A particle in a polyomino of 13 squares

· · · A ·
B C D E ·
F G H I J
K · L M ·

A to M are unit squares. Bound the lowest eigenvalue λ of the continuum −∇² in the lettered region, with ψ = 0 on its walls. How much does λ rise when one square is removed?

Bounds, including those on each rise, are rounded outwards (lower ones down, upper ones up). Gaps and rises come from the printed bounds.

Enlarging the region lowers λ, so the enclosing 5×4 box gives λ ≥ π²(1/25 + 1/16) ≥ 1.011. Rounding it into a disc of the same area 13 also lowers it (Faber–Krahn), so λ ≥ 2.4048²π/13 ≥ 1.397. Along a wall-to-wall chord of length ℓ, the kinetic energy is at least π²/ℓ² per unit probability. Summed over the axis-parallel chords through a point, 1/ℓ² is 1/25 + 1/16 = 41/400 in I; 1/16 + 1/16 = 1/8 in E; 1/25 + 1/9 = 34/225 in F and H; 1/16 + 1/9 = 25/144 in B and D; 1/25 + 1/4 = 29/100 in G; 1/16 + 1/4 = 5/16 in C and M; and no less in A, J, K and L. So λ ≥ 41π²/400 ≥ 1.011.

The inscribed 4×2 rectangle BCDEFGHI gives λ ≤ 5π²/16 ≤ 3.085. A better trial state mixes the normalized ground states of three rectangles, each extended by zero: u₁ on BCDEFGHI (4×2, level 3.085), u₂ on DEHILM (2×3, level 3.565) and u₃ on FGHIJ (5×1, level 10.27). Where they overlap, (∫uᵢuⱼ, ∫∇uᵢ·∇uⱼ) is (0.486, 0.834) for u₁u₂; (0.558, 1.60) for u₁u₃; (0.528, 0.788) for u₂u₃. These are rounded to the safe side, and ψ = 10u₁ + 7u₂ + u₃ has ∫ψ² ≥ 236.592 and ∫|∇ψ|² ≤ 653.247, so λ ≤ 2.762.

Hersch's method gives each shared edge its own number p, and adds p∫ψ² over that edge to the energy on one side and −p∫ψ² on the other, which changes nothing in total. Each square then separates into intervals with these Robin coefficients at their ends (∞ at walls), and λ is at least the lowest square's level. The table gives each interval's two coefficients and its ground state, with rounded constants and coordinates measured within the square, and adds up the exact levels, each rounded down.

square | x ends: ground state | y ends: ground state | level ≥
A | (∞, ∞): sin(πx) | (−2.78, ∞): sinh(2.76(1−y)) | 9.869 − 7.605 = 2.264
B | (∞, −1.06): sinh(0.427x) | (−0.02, ∞): sin(1.56(1−y)) | −0.183 + 2.427 = 2.244
C | (1.06, −0.31): sin(0.579x + 0.50) | (−0.27, ∞): sin(1.38(1−y)) | 0.335 + 1.896 = 2.231
D | (0.31, 0.17): cos(0.676x − 0.43) | (−0.32, ∞): sin(1.34(1−y)) | 0.457 + 1.783 = 2.240
E | (−0.17, ∞): sin(1.45(1−x)) | (−0.68, 2.78): sin(0.351(1−y) + 0.13) | 2.115 + 0.122 = 2.237
F | (∞, −0.7): sin(0.921x) | (2.78, 0.02): sin(1.18y + 0.40) | 0.847 + 1.403 = 2.250
G | (0.7, −0.83): cosh(0.861x + 1.1) | (∞, 0.27): sin(1.73y) | −0.742 + 2.978 = 2.236
H | (0.83, 0.32): cos(1.00x − 0.69) | (1.21, 0.32): cos(1.11y − 0.83) | 1.002 + 1.230 = 2.232
I | (−0.32, 2.78): sin(0.916(1−x) + 0.32) | (0.91, 0.68): cos(1.18y − 0.66) | 0.839 + 1.392 = 2.231
J | (−2.78, ∞): sinh(2.76(1−x)) | (∞, ∞): sin(πy) | −7.605 + 9.869 = 2.264
K | (∞, ∞): sin(πx) | (∞, −2.78): sinh(2.76y) | 9.869 − 7.605 = 2.264
L | (∞, 0.23): sin(1.70x) | (∞, −1.21): sinh(0.811y) | 2.906 − 0.658 = 2.248
M | (−0.23, ∞): sin(1.41(1−x)) | (∞, −0.91): sin(0.515y) | 1.985 + 0.265 = 2.250

Hence λ ≥ 2.231, set by C and I. Subdividing tightens this. Each row below uses the optimal p on its grid for the lower bound, and Rayleigh–Ritz with piecewise biquadratic functions for the upper one. Graded parts grow as 1:3:5:… from both ends.

parts per side | numbers p | functions | lower | upper | gap/upper | time
1 | 16 | 33 | 2.237 | 2.439 | 8.3% | 6 ms
2 equal | 84 | 169 | 2.298 | 2.412 | 4.7% | 20 ms
4 equal | 376 | 753 | 2.348 | 2.403 | 2.3% | 40 ms
8 equal | 1584 | 3169 | 2.374 | 2.399 | 1.0% | 0.1 s
8 graded | 1584 | 3169 | 2.384 | 2.397 | 0.54% | 0.1 s
16 graded | 6496 | 12993 | 2.3924 | 2.3959 | 0.15% | 0.6 s

The certificate's 2.231 closes 83% of the gap between Faber–Krahn's 1.397 and the upper bound 2.3959.

Removing a square can only raise λ. The same method encloses the new level, here for seven of the squares, favouring the well-occupied ones, beside the (uncertified) probability that each held before. Rises are measured from [2.3924, 2.3959].

removed | probability | lower | upper | rise
B | 1.3% | 2.515 | 2.523 | 4.9% to 5.5%
D | 16% | 4.083 | 4.099 | 70% to 72%
E, which cuts off A | 6.8% | 3.111 | 3.121 | 29% to 31%
G | 10% | 3.144 | 3.152 | 31% to 32%
H | 31% | 4.494 | 4.502 | 87% to 89%
I, which cuts off J | 17% | 3.332 | 3.338 | 39% to 40%
M | 3.7% | 2.795 | 2.801 | 16% to 18%